Weighted clusters for the spin-1/2 J–Q model on a modulated simple cubic lattice, J = (1, 0.6, 0.5, 0.2), Q = 2

Spins 1/2 sit on an infinite simple cubic lattice with a periodic pattern of couplings. Its 3D cell has eight sites (A1 to A8), and A1(1,0,0) is A1 shifted by (1,0,0) cells. Each cell's 24 bonds form four symmetry classes:
class 1, J₁ = 1: A1–A2, A3–A4, A5–A8, A6–A7 (making dimers)
class 2, J₂ = 0.6: A1–A1(1,0,0), A2–A2(1,0,0), A3–A3(1,0,0), A4–A4(1,0,0), A5–A5(1,0,0), A6–A6(1,0,0), A7–A7(1,0,0), A8–A8(1,0,0) (making chains)
class 3, J₃ = 0.5: A1–A6(0,1,0), A1–A8, A2–A5(0,0,1), A2–A7, A3–A6, A3–A8(0,−1,0), A4–A5, A4–A7(0,0,−1) (making squares)
class 4, J₄ = 0.2: A1–A4, A2–A3, A5–A6(0,1,−1), A7–A8(0,−1,1) (making dimers)
H = Σ J Sᵢ·Sⱼ − Q Σ R counts each bond once, with Q = 2 and ħ = 1. Each cell has a term R on the rings A1–A2–A5(0,0,1)–A6(0,1,0), A1–A4–A5–A8, A2–A3–A6–A7 and A3–A4–A7(0,0,−1)–A8(0,−1,0). On a ring 1–2–3–4, R = Π₁₂Π₃₄ + Π₁₄Π₂₃, with the singlet projector Πᵢⱼ = 1/4 − Sᵢ·Sⱼ. Bound the ground-state energy per site, e.

Bounds are rounded outwards (lower ones down, upper ones up). Unless stated otherwise, gaps and percentages come from the printed numbers.

Let c₁, c₂, c₃, c₄ be the means of ⟨S·S⟩ over each class and r that of ⟨R⟩ over the rings. Then e = 0.5 c₁ + 0.6 c₂ + 0.5 c₃ + 0.1 c₄ − r. One bond has S·S = −3/4, 1/4 at total spin 0, 1, with levels −0.75, 0.25 in class 1; −0.45, 0.15 in class 2; −0.375, 0.125 in class 3; −0.15, 0.05 in class 4. R lies between 0 and 3/2. Term by term, e ≥ −(1/2) × 0.75 − 0.45 − 0.375 − (1/2) × 0.15 − (1/2) × 3 = −2.7750.

Any state bounds e from above. These repeat a unit along the given cell vectors, perhaps with commuting or disjoint gates on top, so that interval arithmetic can evaluate them on the infinite lattice.
optimized unit | repeated by | e ≤
16 unentangled spins | (2,0,0) (0,1,0) (0,0,1) | −0.925 + 10⁻⁶
one 16-site cluster | (2,0,0) (0,1,0) (0,0,1) | −1.1591
one 16-site cluster joined by four 4-site gates | (2,0,0) (0,1,0) (0,0,1) | −1.2359

For Anderson's cluster bound, spread one cell's total couplings, 4 for c₁, 4.8 for c₂, 4 for c₃, 0.8 for c₄ and −8 for r, over the matching terms in a cluster, to make an operator W. Averaged over its symmetry copies, ⟨W⟩ = 8e in the ground state, so e ≥ λ/8 for its lowest eigenvalue λ. The weights can be tuned, and other terms added with weights that cancel over equivalent places, since neither changes that average. These are five of 38 clusters tried with tuned weights, each the best trade-off of bound and simplicity in its size range, except III, picked as a weaker contrast:
I, A1 with its six neighbours and one further site: A1, A2, A4, A6(0,1,0), A8, A1(1,0,0), A1(−1,0,0), A5
II, A1 with its six neighbours and three further sites: A1, A2, A4, A6(0,1,0), A8, A1(1,0,0), A1(−1,0,0), A5, A3, A5(0,0,1)
III, a square with eight of its 16 neighbours: A1, A2, A2(1,0,0), A1(1,0,0), A3, A4, A3(1,0,0), A4(1,0,0), A5(0,0,1), A6(0,1,0), A5(1,0,1), A6(1,1,0)
IV, a square with nine of its 16 neighbours: A1, A2, A3, A4, A5, A8, A5(0,0,1), A6(0,1,0), A6, A7, A7(0,0,−1), A1(1,0,0), A1(−1,0,0)
V, a class-1 bond with its ten neighbours and four further sites: A1, A2, A3, A4, A5(0,0,1), A6(0,1,0), A7, A8, A3(0,1,0), A4(0,0,1), A1(1,0,0), A1(−1,0,0), A2(1,0,0), A2(−1,0,0), A5, A6

The table has certified lower bounds on e, with the number of free weights in brackets. The gap is from a row's best bound to the best trial state's energy, relative to 1.1109, that state's depth below the infinite-temperature energy −0.125.
cluster | sites | bonds by class | equal weights | tuned weights | added pair terms | added four-site terms | gap | seconds
I | 8 | 2+2+3+1 | −1.9032 | −1.4640 (3) | −1.4515 (6) | none free | 19% | 0.2
II | 10 | 3+2+4+3 | −1.6540 | −1.4164 (8) | −1.3965 (18) | −1.3925 (57) | 14% | 2
III | 12 | 4+6+4+6 | −2.1346 | −1.7806 (4) | −1.7790 (6) | −1.7786 (33) | 49% | 0.8
IV | 13 | 4+2+7+3 | −1.6513 | −1.3932 (13) | −1.3812 (42) | not run | 13% | 10
V | 16 | 6+4+10+3 | −1.6280 | −1.3888 (9) | −1.3699 (21) | not run | 12% | 33
On V, tuned weights close 61% of the gap from −1.6280 and added pair terms 4.8%. The 10 sites of II beat the 12 of III by 0.3861.

Number the sites of IV from 1 to 13. Each row's terms share its weight evenly.
for | terms | equal weight | mean in a ground state of that W | tuned weight
c₁ | 1–2 | 1 | −0.257 | 5.4
c₁ | 3–4 | 1 | −0.195 | 1.3
c₁ | 5–6 | 1 | −0.583 | −2
c₁ | 9–10 | 1 | −0.548 | −0.7
c₂ | 1–12, 1–13 | 4.8 | −0.289 | 4.8
c₃ | 1–6 | 4/7 | −0.300 | 3.1
c₃ | 1–8 | 4/7 | −0.204 | 3
c₃ | 2–7 | 4/7 | −0.208 | −1.2
c₃ | 2–10 | 4/7 | −0.390 | 0.4
c₃ | 3–9 | 4/7 | −0.445 | −0.6
c₃ | 4–5 | 4/7 | −0.399 | −1.6
c₃ | 4–11 | 4/7 | −0.305 | 0.9
c₄ | 1–4 | 4/15 | −0.372 | 3.2
c₄ | 2–3 | 4/15 | −0.445 | 0.3
c₄ | 7–8 | 4/15 | −0.664 | −2.7
r | 1–2–7–8 | −8/3 | 0.797 | −3.4
r | 1–4–5–6 | −8/3 | 1.108 | −3.3
r | 2–3–9–10 | −8/3 | 1.304 | −1.3
Equal weights let r be 0.797 on 1–2–7–8 but 1.304 on the equivalent 2–3–9–10. Tuning gives these two terms the weights −3.4 and −1.3, and both means become 0.874 in a mixture of the tuned W's lowest states. For total Sᶻ = 1/2, 3/2, 5/2, 7/2, 9/2, W's lowest levels are −11.1505, −11.0770, −10.8953, −10.6221, −9.6255, and no other sector goes below the least of them. With these rounded weights, interval Cholesky factorization proves W ≥ −11.1505, so e ≥ −1.3939. The table's −1.3932 comes from a separate certificate, with the weights tuned to seven decimals.

That optimum still tells apart operators that the lattice makes equivalent. Added terms equalize the sets (a), (b) and (c) in turn, each the best of up to four tried, using eleven of the 29 further free weights.
set | added terms | mean just before its turn | weight
(a) | S·S on 1–9 | −0.137 | 0.97
(a) | S·S on 2–5 | −0.172 | −0.43
(a) | S·S on 3–6 | −0.247 | −0.32
(a) | S·S on 4–10 | −0.205 | −0.22
(b) | S·S on 2–11 | −0.206 | 0.11
(b) | S·S on 3–8 | −0.252 | −0.15
(b) | S·S on 4–7 | −0.211 | 0.04
(c) | S·S on 1–5 | 0.206 | −1.24
(c) | S·S on 1–7 | 0.218 | 0.27
(c) | S·S on 2–8 | 0.220 | 0.88
(c) | S·S on 2–9 | 0.203 | −1.07
(c) | S·S on 3–10 | 0.216 | 0.28
(c) | S·S on 3–11 | 0.222 | 0.3
(c) | S·S on 4–6 | 0.213 | 0.58
The 18 earlier weights are now 6.28, 0.54, −2.07, −0.75, 4.8, 3.65, 3.5, −1.32, 0.44, −0.83, −1.95, 0.51, 3.36, 0.23, −2.79, −3.58, −3.27, −1.15. With this rounding, W ≥ −11.0716, so e ≥ −1.3840, a gain of 0.0099. With unrounded weights, the three steps bring 72%, 8% and 20% of the gain. The table's −1.3812 comes from a separate certificate, with all 42 free weights tuned to seven decimals.

The best lower bound is the table's entry for V with added pair terms, whose certificate isn't printed. So −1.3699 ≤ e ≤ −1.2359, which is 0.3109 to 0.4449 below the unentangled state's −0.925.
uncertified mean | optimum of cluster V | best trial state | difference × coefficient in e
c₁ | −0.3800 | −0.3717 | 0.0042
c₂ | −0.2000 | −0.1661 | 0.0203
c₃ | −0.3291 | −0.3046 | 0.0123
c₄ | −0.3183 | −0.3016 | 0.0017
r | 0.8634 | 0.7680 | 0.0954
The last column adds up to 0.1339, which differs from cluster V's gap of 0.1340 owing to rounding.

Retuning cluster IV, without added terms, at other values of Q gives these bounds, beside some of its uncertified means:
Q | e ≥ | r
0.5 | −0.7676 | 0.76
1 | −0.9667 | 0.82
1.5 | −1.1769 | 0.85
2.5 | −1.6132 | 0.89
3 | −1.8355 | 0.89
4 | −2.2847 | 0.90
Used as a trial state at another Q, the original ground state has energy e + (−0.5 r)(Q − 2), which can't be below that row's bound. Since e ≤ −1.2359, Q = 4 gives r ≤ (−2.2847 + 1.2359)/(−1) ≤ 1.049 and Q = 0.5 gives r ≥ (−0.7676 + 1.2359)/0.75 ≥ 0.624.